Weighted clusters for the spin-1 bilinear-biquadratic model on a modulated body-centred cubic lattice, J = (0.4, 0.5, 1), b = 0.8

Spins 1 sit on an infinite body-centred cubic lattice with a periodic pattern of couplings. Its 3D cell has four sites (A1, A2, B1, B2), and A2(1,0,0) is A2 shifted by (1,0,0) cells. Each cell's 16 bonds form three symmetry classes:
class 1, J₁ = 0.4: A1–A2, A1–A2(1,0,0), A1–A2(0,1,0), A1–A2(1,1,0) (making sheets)
class 2, J₂ = 0.5: A1–B1, A1–B1(1,0,0), A1–B1(0,−1,0), A1–B1(1,−1,0), A2–B2(0,0,−1), A2–B2(−1,0,−1), A2–B2(0,−1,−1), A2–B2(−1,−1,−1) (making sheets)
class 3, J₃ = 1: B1–B2, B1–B2(−1,0,0), B1–B2(0,1,0), B1–B2(−1,1,0) (making sheets)
H = Σ J [Sᵢ·Sⱼ + b (Sᵢ·Sⱼ)²] counts each bond once, with b = 0.8 and ħ = 1. Bound the ground-state energy per site, e.

Bounds are rounded outwards (lower ones down, upper ones up). Gaps and percentages come from the printed numbers.

Let c₁, c₂, c₃ be the means of ⟨S·S⟩ over each class and q₁, q₂, q₃ those of ⟨(S·S)²⟩ over each class. Then e = 0.4 c₁ + c₂ + c₃ + 0.32 q₁ + 0.8 q₂ + 0.8 q₃. One bond has S·S = −2, −1, 1 at total spin 0, 1, 2, with levels 0.48, −0.08, 0.72 in class 1; 0.6, −0.1, 0.9 in class 2; 1.2, −0.2, 1.8 in class 3. Term by term, e ≥ −0.08 − 2 × 0.1 − 0.2 = −0.4800.

Any state bounds e from above. These repeat a unit along the given cell vectors, perhaps with commuting or disjoint gates on top, so that interval arithmetic can evaluate them on the infinite lattice.
optimized unit | repeated by | e ≤
four unentangled spins | (1,0,0) (0,1,0) (0,0,1) | 1.44 + 10⁻⁶
one 10-site and one 6-site cluster | (2,−1,0) (1,0,1) (0,2,0) | 1.3807
one 10-site and one 2-site cluster joined by four 3-site gates | (1,1,0) (1,−2,0) (0,0,1) | 1.3505

For Anderson's cluster bound, spread one cell's total couplings, 1.6 for c₁, 4 for c₂, 4 for c₃, 1.28 for q₁, 3.2 for q₂ and 3.2 for q₃, over the matching terms in a cluster, to make an operator W. Averaged over its symmetry copies, ⟨W⟩ = 4e in the ground state, so e ≥ λ/4 for its lowest eigenvalue λ. The weights can be tuned, and other terms added with weights that cancel over equivalent places, since neither changes that average. These are five of 31 clusters tried with tuned weights, each the best trade-off of bound and simplicity in its size range, except IV, picked as a weaker contrast:
I, a class-2 bond with three of its 14 neighbours: A1, B1, B2, B1(1,−1,0), A2(0,1,0)
II, a square with two of its 22 neighbours: A1, A2, B2(0,0,−1), A2(1,1,0), B1(0,−1,−1), B2(−1,−1,−1)
III, a square with four of its 22 neighbours: A1, B1, B2, B1(1,−1,0), B1(1,0,0), B1(0,−1,0), A2, A2(1,1,0)
IV, a class-3 bond with four of its 14 neighbours and two further sites: B1, B2, A1, A2(0,1,1), B1(1,−1,0), B2(−1,1,0), A1(0,0,1), A2(0,1,0)
V, B1 with its eight neighbours and one further site: B1, A1, A1(−1,0,0), A1(0,1,0), A1(−1,1,0), A2(0,1,0), B2, B2(−1,0,0), B2(0,1,0), B2(−1,1,0)

The table has certified lower bounds on e, with the number of free weights in brackets. The gap is from a row's best bound to the best trial state's energy, relative to 1.2095, that state's depth below the infinite-temperature energy 2.56.
cluster | sites | bonds by class | equal weights | tuned weights | added pair terms | added four-site terms | gap | seconds
I | 5 | 1+2+2 | 0.4563 | 0.4563 (4) | none free | 0.4563 (5) | 74% | <0.1
II | 6 | 2+3+2 | 0.4554 | 0.5999 (8) | none free | 0.6001 (10) | 62% | 0.1
III | 8 | 2+4+4 | 0.8670 | 0.8670 (4) | 0.8670 (6) | 0.8670 (13) | 40% | 0.2
IV | 8 | 2+4+3 | 0.5839 | 0.6108 (4) | 0.6123 (6) | 0.6189 (12) | 60% | 0.8
V | 10 | 4+4+4 | 1.0994 | none free | none free | not run | 21% | 3

Number the sites of V from 1 to 10. Equal weights put 0.4 for c₁ on 2–6, 3–6, 4–6, 5–6; 1 for c₂ on 1–2, 1–3, 1–4, 1–5; 1 for c₃ on 1–7, 1–8, 1–9, 1–10; 0.32 for q₁ on 2–6, 3–6, 4–6, 5–6; 0.8 for q₂ on 1–2, 1–3, 1–4, 1–5; 0.8 for q₃ on 1–7, 1–8, 1–9, 1–10. For total Sᶻ = 2, 3, 4, 5, 6, W's lowest levels are 4.3977, 4.3977, 4.3977, 4.4650, 4.5796, and no other sector goes below the least of them. Interval Cholesky factorization proves W ≥ 4.3976, so e ≥ 1.0994.

So 1.0994 ≤ e ≤ 1.3505, which is 0.0895 to 0.3406 below the unentangled state's 1.44.
uncertified mean | optimum of cluster V | best trial state | difference × coefficient in e
c₁ | −0.6718 | −0.9774 | −0.1222
c₂ | −0.6020 | −0.9760 | −0.3740
c₃ | −0.6737 | −1.0245 | −0.3508
q₁ | 1.2242 | 1.9680 | 0.2380
q₂ | 1.2806 | 1.9499 | 0.5354
q₃ | 1.5345 | 1.9401 | 0.3245
The last column adds up to 0.2509, which differs from cluster V's gap of 0.2511 owing to rounding.

Retuning cluster III, without added terms, at other values of b gives these bounds, beside some of its uncertified means:
b | e ≥ | q₁ | q₂ | q₃
0.2 | −1.8161 | 2.07 | 2.15 | 2.22
0.4 | −0.7915 | 2.02 | 2.08 | 2.14
0.6 | 0.1887 | 1.94 | 1.97 | 2.01
1 | 1.4368 | 1.14 | 1.14 | 1.12
1.2 | 1.9610 | 1.02 | 1.10 | 1.09
1.6 | 2.9836 | 1.01 | 1.06 | 1.06
Used as a trial state at another b, the original ground state has energy e + (0.4 q₁ + q₂ + q₃)(b − 0.8), which can't be below that row's bound. Since e ≤ 1.3505, b = 0.2 gives 0.4 q₁ + q₂ + q₃ ≤ (−1.8161 − 1.3505)/(−0.6) ≤ 5.278.